Ground-state energy of soft matter in 3 dimensions with the contact repulsion max(0, 1 − r/1.4)^(3/2)

Identical classical particles lie in 3 dimensions at mean density 1, with the pair energy v(r) = max(0, 1 − r/1.4)^(3/2). They may coincide. Bound e₀, the infimum of the energy per particle e over all periodic configurations, with any cell and any number of particles in it.

Bounds are rounded outwards (lower ones down, upper ones up) after allowing for numerical error, which can move even a round value. Unless stated otherwise, gaps come from the printed bounds.

Poisson summation gives, for any smooth and rapidly falling radial h,
e = [ĥ(0) − h(0)]/2 + ½ Σ n (v − h)(r) + ½ Σ m ĥ(k),
where n is the mean number of partners at distance r, m ≥ 0 is the Bragg intensity at |k| > 0 (1 for each reciprocal vector of a lattice), and transforms use exp(−2πik·x). The first term is Cohn and Kumar's bound if h ≤ v and ĥ ≥ 0. Numerically v̂(0) = 1.751, and v̂ dips to −0.0071 at k = 0.94, so h = v isn't allowed. The bcc crystal has its first Bragg shell at 1.122, and putting that at the dip would take (1.122/0.94)³ = 1.7 particles per site.

The best trial crystal from a wider scan, and four of its rivals, with each pair on a site costing v(0) = 1. Both v and e use the unrounded r, and e covers all shells, with the tail bounded.
crystal | per site | first three r (n) on other sites | v(r) | e, at most
simple hexagonal (c/a = 0.55) | 1 | 0.704 (2), 1.28 (6), 1.409 (2) | 0.350, 0.0249, 0 | 0.4252
simple cubic | 1 | 1 (6), 1.414 (12), 1.732 (8) | 0.153, 0, 0 | 0.459
diamond | 1 | 0.866 (4), 1.414 (12), 1.658 (12) | 0.236, 0, 0 | 0.472
fcc | 2 | 1.414 (24), 2 (12), 2.449 (48) | 0, 0, 0 | 0.501
ideal hcp | 2 | 1.414 (24), 2 (12), 2.309 (4) | 0, 0, 0 | 0.501
Thick alternating slabs of two crystals do better: simple hexagonal (c/a = 0.55) with 1 per site (volume 0.96 per particle, e ≤ 0.4499) and rhombohedral (cos α = −0.44) with 1 per site (volume 1.1 per particle, e ≤ 0.3561). The lever rule gives them 5/7 and 2/7 of the particles, so e₀ ≤ 0.4231.

A certificate of degree 3. With x = 0.8πr² and y = πk²/0.8, the transform takes x, x², x³ times e⁻ˣ to 1.5 − y, 3.75 − 5y + y², 13.125 − 26.25y + 10.5y² − y³ times 0.8^(−3/2) e⁻ʸ. So
h = (0.866 − 0.044x + 0.307x² − 0.0686x³) e⁻ˣ has
ĥ = 0.8^(−3/2) (1.050875 + 0.30975y − 0.4133y² + 0.0686y³) e⁻ʸ.
Interval arithmetic proves h ≤ v and ĥ ≥ 0. It's nearly tight at r = 0.3 (v = 0.6965, h = 0.6946), r = 1.38 (v = 0.001707, h = 0.001390) and k = 0.96 (ĥ = 0.00039). With ĥ(0) = 1.4686 it gives e₀ ≥ 0.30.

Higher degrees, verified in the same way, with the best of five widths. Gaps are relative to the upper bound. The shells (uncertified) are the first with a weight over 0.001 in the relaxed optimum, the cheapest n, m ≥ 0 that obey Poisson's formula to that degree. No configuration need have them.
degree | x/πr² | r (n) | k (m) | lower bound | gap | seconds (for that width)
3 | 0.8 | 0.303 (0.85), 1.384 (24.4) | 0.957 (12.3) | 0.307 | 27% | 0.06
7 | 0.8 | 0.34 (0.94), 1.376 (22.5), 2.183 (38.3) | 0.934 (11), 1.653 (23.3) | 0.3354 | 21% | 0.06
15 | 0.8 | 0.316 (0.92), 1.376 (22.5), 2.107 (22.5) | 0.934 (11.3), 1.628 (22.5) | 0.3386 | 20% | 0.08
27 | 1 | 0.314 (0.92), 1.376 (22.5), 2.099 (20.9) | 0.935 (11.3), 1.627 (22.4) | 0.3388 | 20% | 0.1
41 | 1.5 | 0.314 (0.92), 1.376 (22.5), 2.098 (20.8) | 0.934 (11.3), 1.627 (22.4) | 0.3388 | 20% | 0.2
So 0.3388 ≤ e₀ ≤ 0.4231.

The gap, from unrounded values, shell by shell in the best trial state (within a slab, m is multiplied by its density):
crystal, per site | shell | n or m | share of gap
simple hexagonal, 1 | r = 0.695 | 2 | 17.2%
simple hexagonal, 1 | r = 1.263 | 6 | 13.1%
simple hexagonal, 1 | k = 0.914 | 6.25 | 1.2%
simple hexagonal, 1 | k = 1.439 | 2.08 | 2.8%
rhombohedral, 1 | r = 0.781 | 2 | 6.8%
rhombohedral, 1 | r = 1.302 | 6 | 2.9%
rhombohedral, 1 | k = 0.905 | 5.45 | 0.9%
rhombohedral, 1 | k = 1.383 | 5.45 | 5.4%
The density difference between the slabs, which is intensity near k = 0, supplies 3.5%. Farther shells supply 46.2%.

The last h also proves e₀ ≥ 0.76992ρ − 0.43112 at every density ρ.

The relaxed optimum ignores that particles are indivisible. Its shells, unrounded, give the count X in a random ball of volume 1.6 the variance 0.182, but an integer with that mean has at least 0.24. Averaging (X − 1)(X − 2) ≥ 0 gives Yamada's condition Σ n γ(r) ≥ 1.2, where γ is the overlap of two such windows, which ends at r = 1.451. So h + λγ ≤ v adds 0.6λ to the bound. With λ ≈ 0.57 and a new h of degree 41, 0.3505 ≤ e₀ ≤ 0.4231, which closes 14% of the gap. The first shells move to r (n) = 0.212 (0.88), 1.391 (23.8), 2.213 (31.8), 2.45 (8.19).